Free energy of a lattice gas with plaquette interactions

Each site of the infinite square lattice is empty (0) or occupied (1). Every 2×2 block has Boltzmann weight 2 with no particle; 1 with one particle, just a diagonal pair, three particles or four particles; and is otherwise forbidden. Bound κ = lim Z^(1/N), where Z sums these weights on a rectangle of N sites with free boundaries. The free energy per site is −kT ln κ.

Bounds are rounded outwards (lower ones down, upper ones up), and the gaps between them come from the printed numbers.

Let λₙ and μₙ be the growth factors of Z per row on an open strip and on a cylinder, with rows of n sites. Building Z column by column instead uses a matrix S that is symmetric, because the weights are mirror symmetric. Rayleigh's principle for S, with half of a strip as trial vector, gives κ^(n−m) ≥ λₙ/λₘ for odd m < n, and tr Sⁿ gives κⁿ ≤ μₙ for even n (Calkin–Wilf).

Each growth factor is the top eigenvalue of a transfer matrix T. Rows equivalent under spatial symmetry form one class. Entry (i, j) sums the weights of all rows of class j that can follow one of class i. Rows that are forbidden, or that nothing can follow, are left out.

Strip of 1, on 0, 1: T = [1 1; 1 1], so λ₁ = 2.
Strip of 2, on 00, 01, 11: T = [2 2 0; 1 1 1; 0 2 1] has the characteristic factor x³ − 4x² + x + 4, so λ₂ ≈ 3.3429.
Cylinder of 2, joined both ways round, on 00, 01, 11: T = [4 2 0; 1 1 1; 0 2 1] has the characteristic factor x² − 4x − 3, so μ₂ = 2 + √7 ≈ 4.6458.
Strip of 3, on 000, 001, 010, 011, 101, 111: T = [4 4 1 0 1 0; 2 1 1 1 0 0; 1 2 0 0 1 1; 0 1 0 1 1 1; 1 0 1 2 0 1; 0 0 1 2 1 1], so λ₃ ≈ 6.5030.
Cylinder of 3, on 000, 001, 011, 111: T = [8 6 0 0; 2 2 0 0; 0 0 2 1; 0 0 3 1] has the characteristic factor x² − 10x + 4, so μ₃ = 5 + √21 ≈ 9.5826.
Strip of 4, on 0000, 0001, 0010, 0011, 0101, 0110, 0111, 1001, 1011, 1111: T = [8 8 4 0 2 0 0 2 0 0; 4 2 3 2 1 0 0 0 1 0; 2 3 1 0 1 0 1 1 0 0; 0 2 0 0 1 1 1 1 0 0; 1 1 1 1 1 0 1 0 1 1; 0 0 0 2 0 0 0 0 2 1; 0 0 1 1 1 0 1 0 2 1; 2 0 2 2 0 0 0 0 0 0; 0 1 0 0 1 1 2 0 1 1; 0 0 0 0 2 1 2 0 2 1], so λ₄ ≈ 13.613.
Cylinder of 4, on 0000, 0001, 0011, 0101, 0111, 1111: T = [16 16 0 2 0 0; 4 5 0 1 1 0; 0 0 2 0 0 0; 1 2 0 1 2 1; 0 1 0 1 3 1; 0 0 0 2 4 1] has the characteristic factor x⁵ − 26x⁴ + 115x³ − 18x² − 74x + 20, so μ₄ ≈ 20.420.
Cylinder of 6, on 000000, 000001, 000011, 000101, 000111, 001001, 001011, 001111, 010101, 010111, 011011, 011111, 111111: T = [64 96 0 24 0 12 0 0 2 0 0 0 0; 16 28 0 9 4 4 0 0 1 1 0 0 0; 0 0 8 0 0 0 6 2 0 0 0 0 0; 4 9 0 5 4 1 0 0 1 2 0 1 0; 0 4 0 4 4 1 0 0 1 2 1 1 0; 4 8 0 2 2 2 0 0 0 0 0 0 0; 0 0 3 0 0 0 3 2 0 0 0 0 0; 0 0 2 0 0 0 4 2 0 0 0 0 0; 1 3 0 3 3 0 0 0 1 3 0 3 1; 0 1 0 2 2 0 0 0 1 3 1 4 1; 0 0 0 0 2 0 0 0 0 2 2 4 1; 0 0 0 1 1 0 0 0 1 4 2 5 1; 0 0 0 0 0 0 0 0 2 6 3 6 1], so μ₆ ≈ 92.193.

Each eigenvalue lies between a Rayleigh quotient and the largest ratio (Tv)ᵢ/vᵢ of a positive vector (Collatz–Wielandt), and what follows uses those enclosures unrounded, or the exact values. The table takes the best m, and gives the least gap so far in ln κ over the estimated entropy, Δ ≈ 0.216 per site.
n | m | κ ≥ | κ ≤ | gap/Δ | time
2 | 1 | 1.6714 | 2.1555 | 118% | <0.01 s
3 | 1 | 1.8031 | – | 83% | <0.01 s
4 | 3 | 2.0933 | 2.1258 | 7.1% | <0.01 s
5 | 3 | 2.1072 | – | 4.1% | <0.01 s
6 | 5 | 2.12492 | 2.12545 | 0.12% | <0.01 s
7 | 5 | 2.12514 | – | 0.068% | <0.01 s
8 | 7 | 2.1254296 | 2.1254381 | 0.0019% | <0.01 s
9 | 7 | 2.1254332 | – | 0.0011% | <0.01 s
10 | 9 | 2.12543772 | 2.12543786 | 3.0×10⁻⁵% | 0.01 s
11 | 9 | 2.125437778 | – | 1.8×10⁻⁵% | <0.01 s
12 | 11 | 2.1254378507 | 2.1254378530 | 5.0×10⁻⁷% | 0.05 s

Parity matters here: μ₃^(1/3) = 2.1240 is below κ. The trial vector may also weight the states 0, 1 along each side of the strip: (4, 1) lifts λ₂/λ₁ from 1.6714 to 2.1191, and (1, 0) lifts √(λ₅/λ₃) from 2.10727 to 2.12497.

Altogether 0.7539778285 ≤ ln κ ≤ 0.7539778297. With all weights raised to the powers 1 ∓ 0.0001, μ₁₂ gives κ ≤ 2.1253234665 and κ ≤ 2.1255522531. As ln κ is convex in that power, chords to κ ≥ 2.1254378507 bound its slope, the mean log weight per site: 0.538182 ≤ ⟨ln w⟩ ≤ 0.538239. So the entropy has 0.215738 ≤ ln κ − ⟨ln w⟩ ≤ 0.215796.